Density-matrix conditions for 1,3,5-triazine in the Hubbard model

The molecule is C₃H₃N₃, with the SMILES c1ncncn1. Its six heavy atoms, numbered in that order, have one π orbital each, and the six bonds are 1–2–3–4–5–6 and 1–6. The Hamiltonian is H = −t Σ hᵢⱼ + Σ εᵢnᵢ + U Σ nᵢ↑nᵢ↓, where hᵢⱼ = Σσ (c†ᵢσ cⱼσ + h.c.) hops along a bond. Here t = 1 and U = 1.5, so energies are in units of t. The site energy εᵢ is −0.5 on nitrogens 2, 4 and 6, and 0 elsewhere.

We bound E₀, the lowest energy of this finite lattice model with six π electrons and any spin, by minimizing ⟨H⟩ under conditions that every two-electron density matrix obeys. The dual solutions are verified in interval arithmetic.

Bounds are rounded outwards (lower ones down, upper ones up). Gaps, gains and their percentages come from the printed numbers.

The Hückel levels are −2.266, −1.281 (twice), 0.781 (twice) and 1.766, so six free electrons close a shell below a gap of 2.062. The best determinant found gives E₀ ≤ −7.3458 and a Lanczos vector of spin 0 over 400 determinants gives E₀ ≤ −7.5640, a correlation energy of 0.2182.

Averaged over spin rotations and the six permutations of the atoms that preserve H, the one- and two-electron density matrices have 80 distinct entries, which fix ⟨H⟩ and are tied by ⟨Σnᵢ⟩ = 6 and ⟨c†c(Σnᵢ − 6)⟩ = 0. Condition D asks for ⟨A†A⟩ ≥ 0 for every combination A of products cc, which gives blocks of 21 singlet and 15 triplet pairs. Alone, it lets all 15 electron pairs take the ground state of two electrons with the one-body terms divided by 5. That energy is at least −0.8277 for a singlet and −0.7093 for a triplet, so E₀ ≥ 15×(−0.8277) = −12.4155. This puts 5.28 electrons in one orbital.

Q does the same for c†c†, and G for c†c less a constant, with 36 charge and 36 spin operators. T1 and T2 ask for ⟨A†A + AA†⟩ ≥ 0 with A made of ccc or of c†cc, in which three-electron terms cancel; T2 has 216 spin-½ and 90 spin-3/2 operators. Symmetry splits the blocks further.

conditions | largest block | seconds | E₀ ≥ | gap/correlation energy
DQ | 13 | 0.1 | −7.977 | 189%
DG | 20 | 0.2 | −7.6110 | 22%
DQG | 20 | 0.2 | −7.6001 | 17%
DQG + T1 | 36 | 0.4 | −7.5687 | 2.2%
DQG + T2 terms within a bond | 22 | 0.2 | −7.6001 | 17%
DQG + T2 terms on any two atoms | 52 | 0.3 | −7.5838 | 9.1%
DQG + T1 + T2 | 112 | 2.0 | −7.5657 | 0.78%

The optima found violate the missing conditions by these lowest eigenvalues, for A with a unit vector of coefficients over distinct products of spin orbitals.

optimum | Q (singlet, triplet) | G (charge, spin) | T1 (spin ½, 3/2) | T2 (spin ½, 3/2)
D | −1.8, −1.8 | −2.1, −11 | −2.0, −2.0 | −11, −11
DQ | imposed | −0.15, −0.15 | −0.058, −0.025 | −0.21, −0.15
DG | −0.025, −0.00081 | imposed | −0.024, −0.0083 | −0.031, −0.013
DQG | imposed | imposed | −0.0059, −0.0067 | −0.013, −0.0079
DQG + T1 | imposed | imposed | imposed | −0.00059, −0.00013

A most violated T2 operator at the DQG optimum has 1%, 40% and 59% of its weight on one, two and three atoms. Of the 0.0344 that T1 and T2 gain together, T1 alone brings 91% and T2 within bonds 0%. Taking one block out of DQG lowers its unrounded bound by 0.109 for G's spin block, 0.050 for G's charge block, 0.010 for D's singlets and 0.010 for Q's singlets, and by under 0.001 for D's triplets or Q's triplets. Some of the uncertified optimal moments compare with the symmetry-averaged trial state's as follows.

moment | DQ | DQG | all five | trial state
⟨n₁⟩ | 0.908 | 0.888 | 0.887 | 0.886
⟨n₂⟩ | 1.092 | 1.112 | 1.113 | 1.114
⟨n₁↑n₁↓⟩ | 0.091 | 0.140 | 0.147 | 0.147
⟨n₂↑n₂↓⟩ | 0.183 | 0.252 | 0.260 | 0.261
⟨h₁₂⟩ | 1.262 | 1.283 | 1.288 | 1.289
⟨S₁·S₂⟩ | −0.343 | −0.223 | −0.215 | −0.215
natural occupation 2 | 1.950 | 1.961 | 1.966 | 1.967
natural occupation 3 | 1.950 | 1.961 | 1.966 | 1.967
natural occupation 4 | 0.050 | 0.039 | 0.034 | 0.033
natural occupation 5 | 0.050 | 0.039 | 0.034 | 0.033

As the electron number N varies, the first three rungs give these lower bounds.

N | best determinant | trial spin | E₀ ≤ | DQ | DG | DQG | last gap/correlation energy
4 | −6.329 | 1 | −6.434 | −6.616 | −6.504 | −6.482 | 46%
5 | −6.859 | 1/2 | −7.036 | −7.408 | −7.217 | −7.128 | 52%
6 | −7.3458 | 0 | −7.5640 | −7.977 | −7.6110 | −7.6001 | 17%
7 | −5.859 | 1/2 | −6.036 | −6.408 | −6.263 | −6.128 | 52%
8 | −4.329 | 1 | −4.434 | −4.616 | −4.653 | −4.482 | 46%